Enclosing the natural occupation numbers of quartet KGe

KGe has a bond of 3.11 Å, with z pointing from K to Ge. Ĥ is the Coulomb Hamiltonian of 5 electrons (46 more are frozen) in 8 orbitals: 12σ² 13σ¹ 6π² of Hartree–Fock (ROHF) in def2-TZVP, and the 4 virtual combinations closest to the ANO-RCC-MB space. Its rounded integrals define a finite-basis problem, not the continuum one. Energies are in mEh, with totals counted from E(ROHF) = −2674.512 Eh. The spin-averaged Fock levels are 12σ −470 (87% on Ge), 13σ −49 (90% on Ge), 6π −36 (94% on Ge), 14σ 12 (95% on K), 7π 87 (93% on K) and 15σ 149 (82% on K). Percentages are uncertified weights of orbitals on atoms and, below, of vectors in excitations i → a of the ROHF determinant (only the largest are listed).

ψ is the lowest of 144 ⁴A₂ states (in C₂v), and n₁ ≥ … ≥ n₈ are the eigenvalues of its spin-summed one-electron density matrix. Given sharp floors L under its energy and β under the next level, bound them from the energies E and occupations of trial states φ: Ritz vectors in the Hartree–Fock determinant's Krylov spaces. Bounds are rounded outwards. Widths are taken from the printed bounds; other table entries, intermediate steps and diagnostics use unrounded values.

As an exception, sums of occupations come from their rounded bounds. The margin (±) from Weyl's inequality is rounded up.

The second ⁴A₂ level (87% 13σ → 14σ), rounded down, is β = 82. A verified Cholesky factorization of Ĥ − β plus a rank-one term proves that only ψ lies below it (this step needs the whole matrix, and is not timed below). A converged Temple bound gives L ≈ −4.863. By Eckart, the angle between φ and ψ has sin²θ ≤ (E − L)/(β − L). Half of any orbital's occupation is a probability, sin²α, and no measurement separates two states by more than their angle, so α moves by at most θ. By min–max this holds for each n_k.

Krylov 6 lies 0.080528 above L, so θ ≤ arcsin √(0.080528/86.863) ≈ 0.03046. Its n₅ = 0.00639 has α = 0.0565, so ψ's lies between 2 sin²(0.0565 − θ) and 2 sin²(0.0565 + θ), in [0.001, 0.016]. Its n₁ = 1.99065 has α = 1.5024, so ψ's lies between 2 sin²(1.5024 − θ) and 2 sin²(1.5024 + θ), in [1.980, 1.998]. Weyl's inequality with the trace distance gives only n₅ = 0.0064 ± 0.0609, which does not even prove it positive. The last column divides by the uncertified true n₅ = 0.00663.
φ | dimension | ms to find φ | E − L | θ ≤ | true θ (uncertified) | n₁ of φ | of ψ | n₅ of φ | of ψ | width/n₅
ROHF | 1 | <0.1 | 4.86 | 0.239 | 0.12 | 2 | [1.888, 2] | 0 | [0, 0.112] | 17
Krylov 2 | 2 | 0.3 | 0.927 | 0.104 | 0.073 | 1.9920 | [1.944, 2] | 0.0040 | [0, 0.044] | 6.6
Krylov 4 | 4 | 0.4 | 0.244 | 0.0531 | 0.043 | 1.9907 | [1.970, 2] | 0.0058 | [0, 0.023] | 3.5
Krylov 6 | 6 | 0.6 | 0.0805 | 0.0305 | 0.024 | 1.9907 | [1.980, 1.998] | 0.0064 | [0.001, 0.016] | 2.3
Krylov 8 | 8 | 0.7 | 0.0146 | 0.0130 | 0.010 | 1.9903 | [1.9863, 1.9936] | 0.0066 | [0.0039, 0.0099] | 0.90
Krylov 12 | 12 | 1 | 0.00125 | 0.00379 | 0.0027 | 1.9902 | [1.9891, 1.9913] | 0.0066 | [0.0057, 0.0075] | 0.27

With Krylov 12's θ ≤ 0.00379:
occupation | φ's natural orbital | in φ | α | in ψ
n₁ | 100% 12σ | 1.9902 | 1.5008 | [1.9891, 1.9913]
n₂, n₃ | 100% 6π | 0.9982 | 0.7845 | [0.990, 1.006]
n₄ | 100% 13σ | 0.9982 | 0.7845 | [0.990, 1.006]
n₅ | 52% 15σ | 0.0066 | 0.0574 | [0.0057, 0.0075]
n₆, n₇ | 100% 7π | 0.0038 | 0.0435 | [0.0031, 0.0045]
n₈ | 52% 14σ | 0.0010 | 0.0224 | [0.00069, 0.00138]

The weak occupations, from n₅ on, add up to [0.0125, 0.0179], while 5 less the others gives [0.000, 0.041]. Between 0.02 and 1.98, a common rule for choosing active orbitals, lie n₂ to n₄, and provably no others. Lowering L by 0.1 would widen n₅ to [0.001, 0.017], by 1 to [0, 0.054] and by 10 to [0, 0.282].

Varying K–Ge, with new orbitals, Krylov 12 gives:
K–Ge | E − L | β − L | θ ≤ | n₁ of φ | of ψ | n₅ of φ | of ψ
2.70 Å | 0.000656 | 91 | 0.00268 | 1.9912 (12σ) | [1.9904, 1.9919] | 0.0050 (14σ) | [0.0044, 0.0056]
3.11 Å | 0.00125 | 87 | 0.00379 | 1.9902 (12σ) | [1.9891, 1.9913] | 0.0066 (15σ) | [0.0057, 0.0075]
3.60 Å | 0.00305 | 72 | 0.00653 | 1.9884 (12σ) | [1.9863, 1.9904] | 0.0100 (15σ) | [0.0082, 0.0120]
4.20 Å | 0.00892 | 53 | 0.0131 | 1.9853 (12σ) | [1.9805, 1.9895] | 0.0162 (15σ) | [0.0118, 0.0213]
5.00 Å | 0.00218 | 41 | 0.00729 | 1.9753 (12σ) | [1.9720, 1.9785] | 0.0289 (15σ) | [0.0254, 0.0325]

So n₅ rises at each step up to 3.60 Å.